Density-matrix bounds for 1,3,5-triazine (C₃H₃N₃) as the C1–H1 bond stretches, (8e, 8o)

The model geometry is planar D3h, with these bond lengths in Å: C1–N1, C1–N3, C2–N1, C2–N2, C3–N2, C3–N3 1.32; C1–H1, C2–H2, C3–H3 1.08. Angle: N3–C1–N1 125°. From there C1–H1 is set to r = 0.9, 1.08, 1.3, 1.6, 1.8, 2.2 and 2.7 Å, the pieces moving rigidly. At each point H is the Coulomb Hamiltonian of 8 electrons in the 8 natural orbitals of a ¹A₁ CASSCF/6-31G solution, with 17 inner orbitals (10 a₁, 7 b₂) kept full. This finite model is defined by its integrals in double precision, and its lower bounds say nothing about the continuum.

Orbitals at 1.08 Å (C2v labels; main atomic weights):
1 (a₁): σ(C1–H1); H1 1s 42%, C1 2p 39%
2 (b₁): π(C–N); C2/C3 2p 34%, N1/N3 2p 33%, N2 2p 17%
3 (a₂): π(C2–N1, C3–N3); N1/N3 2p 57%, C2/C3 2p 43%
4 (b₁): π(C–N); N2 2p 38%, C1 2p 29%, N1/N3 2p 20%
5 (b₁): π*(C–N); C1 2p 39%, N2 2p 28%, C2/C3 2p 18%
6 (a₂): π*(C2–N1, C3–N3); C2/C3 2p 57%, N1/N3 2p 43%
7 (b₁): π*(C–N); C2/C3 2p 34%, N1/N3 2p 33%, N2 2p 17%
8 (a₁): σ*(C1–H1); H1 1s 56%, C1 2p 22%

E(r) is H's lowest singlet eigenvalue, in millihartree (mEh) from −278.530 hartree. The correlation energy will mean its depth below the restricted Hartree–Fock solution of H that is reached from Φ, the closed-shell determinant of these orbitals with most weight in that state. How do the lower bounds hold up along this path, and do MP2 or coupled cluster fall below them?

Energy bounds are rounded outwards (lower ones down, upper ones up), and MP2, CCSD and CCSD(T) energies towards E. The bounds' gaps, and the percentages that follow, come from the printed numbers.

⟨H⟩ is linear in the one- and two-electron density matrices (the moments), so its minimum under conditions that every state obeys is a lower bound, here certified in interval arithmetic. The minimizing moments are called the optimum. With annihilators a, occupations n = a†a and their total N, ⟨B†B⟩ ≥ 0 for any linear combination B of monomials aa (D), a†a† (Q) or a†a (G). For aaa (T1) or a†aa (T2), the three-electron terms cancel in ⟨B†B + BB†⟩ ≥ 0. The moments are spin-invariant, and obey the sum rules ⟨X(N − 8)⟩ = ⟨XS_z⟩ = 0 for X = 1 or a†a.

Full CI gives the trial state Ψ (¹A₁), which is numerically exact, so the gaps below are the lower bounds' own slack.
r | natural occupations | weight of Φ | correlation energy | E ≤
0.9 Å | 1.99 1.96 1.90 1.89 0.11 0.10 0.05 0.01 | 0.87 | 102 | −73.834
1.08 Å | 1.98 1.96 1.90 1.90 0.10 0.10 0.05 0.02 | 0.87 | 108 | −108.089
1.3 Å | 1.96 1.95 1.90 1.89 0.11 0.10 0.05 0.04 | 0.86 | 115 | −89.155
1.6 Å | 1.95 1.91 1.90 1.89 0.11 0.10 0.09 0.05 | 0.84 | 129 | −39.614
1.8 Å | 1.95 1.90 1.89 1.86 0.14 0.11 0.10 0.05 | 0.81 | 141 | −9.175
2.2 Å | 1.95 1.90 1.89 1.67 0.33 0.11 0.10 0.05 | 0.73 | 174 | 33.243
2.7 Å | 1.95 1.90 1.89 1.39 0.61 0.11 0.10 0.05 | 0.60 | 226 | 55.783

Lower bounds, with each gap as a share of the correlation energy:
r | DQ | DQG | DQG+T1 | DQG+T1+T2
0.9 Å | −590 (506%) | −92.35 (18%) | −78.06 (4.1%) | −74.493 (0.65%)
1.08 Å | −851 (688%) | −127.29 (18%) | −112.63 (4.2%) | −108.796 (0.65%)
1.3 Å | −979 (774%) | −109.2 (17%) | −94.24 (4.4%) | −89.943 (0.69%)
1.6 Å | −1009 (751%) | −60.7 (16%) | −45.71 (4.7%) | −40.544 (0.72%)
1.8 Å | −989 (695%) | −30.8 (15%) | −15.98 (4.8%) | −10.192 (0.72%)
2.2 Å | −921 (548%) | 10.6 (13%) | 25.53 (4.4%) | 32.141 (0.63%)
2.7 Å | −841 (397%) | 33.0 (10%) | 48.20 (3.4%) | 54.692 (0.48%)
mean seconds | 0.1 | 0.2 | 0.4 | 2.1

Next is the DQG optimum, uncertified. An eigenvalue is the least value of a condition's mean square over B with coefficients of norm 1 (– if above −10⁻⁵).
r | DQG gap | largest difference from Ψ's occupations | T1 eigenvalue | T2 eigenvalue | gap closed by T1
0.9 Å | 18.516 | 0.012 | −0.016 | −0.024 | 77%
1.08 Å | 19.201 | 0.012 | −0.017 | −0.025 | 76%
1.3 Å | 20.045 | 0.013 | −0.017 | −0.026 | 75%
1.6 Å | 21.086 | 0.013 | −0.018 | −0.026 | 71%
1.8 Å | 21.625 | 0.013 | −0.019 | −0.027 | 69%
2.2 Å | 22.643 | 0.015 | −0.020 | −0.029 | 66%
2.7 Å | 22.783 | 0.018 | −0.020 | −0.037 | 67%

At 1.08 Å, Ψ has the leading weights |22220000⟩ 0.869, |22111100⟩ 0.031, |22020200⟩ 0.022 (digits are occupations of that point's natural orbitals, in order). The DQG optimum violates T1, for example on orbitals 3 [π(C2–N1, C3–N3)], 4 [π(C–N)], 5 [π*(C–N)], 6 [π*(C2–N1, C3–N3)] and 7 [π*(C–N)]. Take B₁ = a₇↑a₆↑a₅↑ and B₂ = a₇↑a₄↑a₃↑ (braces are anticommutators).
rounded mean of | Ψ | DQG
{B₁†, B₁} = n₅↑n₆↑n₇↑ + (1−n₅↑)(1−n₆↑)(1−n₇↑) = 1 − n₅↑ − n₆↑ − n₇↑ + n₅↑n₆↑ + n₅↑n₇↑ + n₆↑n₇↑ | 0.884 | 0.901
{B₂†, B₂} = n₃↑n₄↑n₇↑ + (1−n₃↑)(1−n₄↑)(1−n₇↑) | 0.014 | −0.001
{B₁†, B₂} = [n₇↑ + (1−n₇↑)]a†₅↑a†₆↑a₄↑a₃↑ = a†₅↑a†₆↑a₄↑a₃↑ | −0.073 | −0.090
The last column's −0.001 for B₂ is already impossible, and the cross term makes it worse. For B = B₁ + 7B₂, ⟨B†B + BB†⟩ = 0.901 − 49×0.001 − 14×0.090 = −0.408, against 0.548 in Ψ. Alone, this 2×2 block gives E ≥ −126.88, closing 2.1% of the gap.

That optimum also violates T2, for example on orbitals 2, 4 [π(C–N)] and 6 [π*(C2–N1, C3–N3)]. For B = a†₄↓a₆↑a₂↑, {B†, B} = n₂↑(1−n₄↓)n₆↑ + (1−n₂↑)n₄↓(1−n₆↑) = n₄↓ − n₂↑n₄↓ + n₂↑n₆↑ − n₄↓n₆↑ has the mean 0.010 in Ψ, but −0.008 in that optimum. Alone, this inequality gives E ≥ −127.14, closing 0.8% of the gap.

At 2.7 Å, where the DQG gap is largest in mEh, Ψ has the leading weights |22220000⟩ 0.605, |22202000⟩ 0.262, |21120110⟩ 0.022. The DQG optimum violates T2, for example on orbitals 2 [π(C2–N1, C3–N3)], 6 [π*(C–N)] and 7 [π*(C2–N1, C3–N3)]. Take B₁ = a†₇↑a₆↑a₂↑ and B₂ = a†₆↓a₇↓a₂↑.
rounded mean of | Ψ | DQG
{B₁†, B₁} = n₂↑n₆↑(1−n₇↑) + (1−n₂↑)(1−n₆↑)n₇↑ = n₇↑ + n₂↑n₆↑ − n₂↑n₇↑ − n₆↑n₇↑ | 0.064 | 0.058
{B₂†, B₂} = n₂↑(1−n₆↓)n₇↓ + (1−n₂↑)n₆↓(1−n₇↓) | 0.009 | −0.002
{B₁†, B₂} = [n₂↑ + (1−n₂↑)]a†₆↑a†₆↓a₇↓a₇↑ = a†₆↑a†₆↓a₇↓a₇↑ | 0.010 | 0.020
The last column's −0.002 for B₂ is already impossible, and the cross term makes it worse. For B = B₁ − 2B₂, ⟨B†B + BB†⟩ = 0.058 − 4×0.002 − 4×0.020 = −0.030, against 0.060 in Ψ. Alone, this 2×2 block gives E ≥ 33.2, closing 0.9% of the gap.

That optimum also violates T1, for example on orbitals 4 [σ(C1–H1)], 5 [σ*(C1–H1)] and 6 [π*(C–N)]. For B = a₆↑a₅↑a₄↑, {B†, B} = n₄↑n₅↑n₆↑ + (1−n₄↑)(1−n₅↑)(1−n₆↑) = 1 − n₄↑ − n₅↑ − n₆↑ + n₄↑n₅↑ + n₄↑n₆↑ + n₅↑n₆↑ has the mean 0.001 in Ψ, but −0.005 in that optimum. Alone, this inequality gains next to nothing.

MP2, CCSD (iterated from the CISD amplitudes) and CCSD(T) are floating-point values for the same H, on the restricted Hartree–Fock solution that Φ relaxes to. A ? means that the printed bounds do not decide. Unmarked values lie above E.
r | HOMO–LUMO gap (hartree) | MP2 | CCSD | CCSD(T)
0.9 Å | 0.58 | −32.0 | −72.52 | −73.843 ?
1.08 Å | 0.58 | −64.4 | −106.69 | −108.076
1.3 Å | 0.58 | −42.1 | −87.65 | −89.116
1.6 Å | 0.58 | 14.3 | −37.97 | −39.551
1.8 Å | 0.58 | 51.2 | −7.48 | −9.122
2.2 Å | 0.43 | 111.3 | 34.87 | 33.142 ?
2.7 Å | 0.30 | 155.8 | 57.02 | 55.22 ?
None of the values shown falls below a lower bound.

One point's lower bound and another's upper bound enclose E(2.7 Å) − E(1.08 Å), which the trial energies put at 163.872.
conditions | at least | at most | width over that
DQG | 33.0 − (−108.089) = 141.089 | 55.783 − (−127.29) = 183.073 | 26%
DQG+T1 | 48.20 − (−108.089) = 156.289 | 55.783 − (−112.63) = 168.413 | 7.4%
DQG+T1+T2 | 54.692 − (−108.089) = 162.781 | 55.783 − (−108.796) = 164.579 | 1.1%
DQG+T1 proves that 1.08 Å is the lowest of these points in this orbital space, whereas DQG cannot rule out 1.3 Å.